One hole at infinite repulsion on a strip of five triangles

Six electrons, at most one to a site, move with the hopping T for each spin, whose one-particle matrix is also called T. For this Hamiltonian H, enclose the lowest eigenvalue E₀, and compare it with the fully polarized states, for
  (a) T = −(3c₁†c₂ + 2c₁†c₃ + 2c₂†c₃ + 2c₂†c₄ + 3c₃†c₄ + c₃†c₅ + 3c₄†c₅ + 2c₄†c₆ + 2c₅†c₆ + 2c₅†c₇ + 3c₆†c₇ + h.c.)
  (b) T = −(c₁†c₂ + 2c₁†c₃ + c₂†c₃ + 2c₂†c₄ + c₃†c₄ + c₃†c₅ + c₄†c₅ + 2c₄†c₆ + c₅†c₆ + 2c₅†c₇ + c₆†c₇ + h.c.)
  (c) T = −(c₁†c₂ + c₁†c₃ + c₂†c₃ + 2c₂†c₄ + 3c₃†c₄ + c₃†c₅ + 3c₄†c₅ + 2c₄†c₆ + c₅†c₆ + c₅†c₇ + c₆†c₇ + h.c.)

Bounds are rounded outwards (lower ones down, upper ones up). Percentages come from the rounded numbers as printed.

(a) Split a state by the hole's site. Each hop maps one part unitarily onto another, so by Cauchy–Schwarz the energy is at least that of one particle whose amplitudes are the parts' norms, with every hopping negative (Nagaoka). For a positive vector, the least ratio of image to vector bounds that matrix from below. The negative hoppings map (10, 14, 17, 21, 17, 14, 10) to (−76, −106, −128, −158, −128, −106, −76), so E₀ ≥ −38/5 = −7.6.

Among polarized electrons the hole moves with −T. For the hole's amplitudes x in a polarized state, xᵀ(5 − T)x = (1/5)(5x₁ + 3x₂ + 2x₃)² + (1/5)(2x₅ + 3x₆ + 5x₇)² + (1/20)(8x₂ + 2x₃ + 5x₄)² + (1/16)(8x₃ + 5x₄ + 2x₅)² + (1/20)(5x₄ + 2x₅ + 8x₆)² + (15/16)(x₄ + 2x₅)², so no polarized state lies below −5.

Pair the electrons instead, in singlets (i,j) = (c†ᵢ↑c†ⱼ↓ + c†ⱼ↑c†ᵢ↓)/√2, and add up one pairing for each site of the hole:
hole | singlets | amplitude a
1 | (2,3)(4,6)(5,7) | −2
2 | (1,6)(3,4)(5,7) | 5
3 | (1,6)(2,4)(5,7) | 6
4 | (1,6)(2,3)(5,7) | 7
5 | (1,6)(2,3)(4,7) | 3
6 | (1,4)(2,3)(5,7) | 2
7 | (1,5)(2,3)(4,6) | −1
A hop moves one end of a singlet, and each loop of 2k sites by which two pairings differ gives their overlap a factor (−½)ᵏ⁻¹. The hops have the overlaps −1/2 on 1–2, 1–3, 3–5, 5–6, 5–7, 6–7; 1 on 2–3, 2–4, 3–4, 4–5, 4–6. So ⟨H⟩ = −2Σ |Tᵢⱼ|·overlap·aᵢaⱼ/Σ aᵢ² = −2(15 + 12 + 60 + 70 + 126 − 9 + 63 + 28 − 6 + 3 + 3)/128 = −365/64 ≤ −5.7031, and no ground state is fully polarized.

Hence −7.6 ≤ E₀ ≤ −5.7031, a gap of 33% of the trial energy's depth below the spectrum's mean (at 0). Numerically (uncertified) E₀ ≈ −6.5487, so the lower bound has 55% of the slack.

(b) The negative hoppings map (10, 14, 15, 19, 15, 14, 10) to (−44, −63, −68, −86, −68, −63, −44), so E₀ ≥ −68/15 ≥ −4.5334.

For the hole's amplitudes x in a polarized state, xᵀ(7/2 − T)x = (1/14)(7x₁ + 2x₂ + 4x₃)² + (1/14)(4x₅ + 2x₆ + 7x₇)² + (1/630)(45x₂ + 6x₃ + 28x₄)² + (1/630)(28x₄ + 6x₅ + 45x₆)² + (1/2070)(69x₃ + 22x₄ + 30x₅)² + (143/6210)(2x₄ + 9x₅)² + (37/54)x₄², so no polarized state lies below −7/2.

Pair the electrons instead:
hole | singlets | amplitude a
1 | (2,3)(4,6)(5,7) | −2
2 | (1,6)(3,4)(5,7) | 5
3 | (1,6)(2,4)(5,7) | 4
4 | (1,6)(2,3)(5,7) | 7
5 | (1,7)(2,3)(4,6) | −2
6 | (1,4)(2,3)(5,7) | 5
7 | (1,4)(2,3)(5,6) | 2
The hops have the overlaps −1/2 on 1–2, 1–3, 4–5, 5–6, 5–7; 1 on 2–3, 2–4, 3–4, 4–6, 6–7; 1/4 on 3–5. So ⟨H⟩ = −2(5 + 8 + 20 + 70 + 28 − 2 + 7 + 70 + 5 + 4 + 10)/127 = −450/127 ≤ −3.5433, and no ground state is fully polarized.

Hence −4.5334 ≤ E₀ ≤ −3.5433, a gap of 28% of the trial energy's depth below the spectrum's mean (at 0). Numerically E₀ ≈ −3.8767, so the lower bound has 66% of the slack.

(c) The negative hoppings map (5, 10, 15, 21, 15, 10, 5) to (−25, −62, −93, −130, −93, −62, −25), so E₀ ≥ −31/5 = −6.2.

For the hole's amplitudes x in a polarized state, xᵀ(5 − T)x = (1/5)(5x₁ + x₂ + x₃)² + (1/5)(x₅ + x₆ + 5x₇)² + (1/30)(12x₂ + 2x₃ + 5x₄)² + (1/30)(5x₄ + 2x₅ + 12x₆)² + (2/15)(4x₃ + 5x₄ + 4x₅)² + (1/570)(38x₃ − 17x₅)² + (77/38)x₅², so no polarized state lies below −5.

Pair the electrons instead:
hole | singlets | amplitude a
1 | (2,7)(3,6)(4,5) | 1
2 | (1,6)(3,5)(4,7) | 2
3 | (1,6)(2,7)(4,5) | 4
4 | (1,6)(2,7)(3,5) | 6
5 | (1,6)(2,7)(3,4) | 4
6 | (1,4)(2,7)(3,5) | 2
7 | (1,6)(2,5)(3,4) | 1
The hops have the overlaps 1/4 on 1–2, 6–7; 1 on 1–3, 2–4, 3–4, 3–5, 4–5, 4–6, 5–7; −1/2 on 2–3, 5–6. So ⟨H⟩ = −2(1/2 + 4 − 4 + 24 + 72 + 16 + 72 + 24 − 4 + 4 + 1/2)/78 = −209/39 ≤ −5.3589, and no ground state is fully polarized.

Hence −6.2 ≤ E₀ ≤ −5.3589, a gap of 16% of the trial energy's depth below the spectrum's mean (at 0). Numerically E₀ ≈ −5.6562, so the lower bound has 65% of the slack.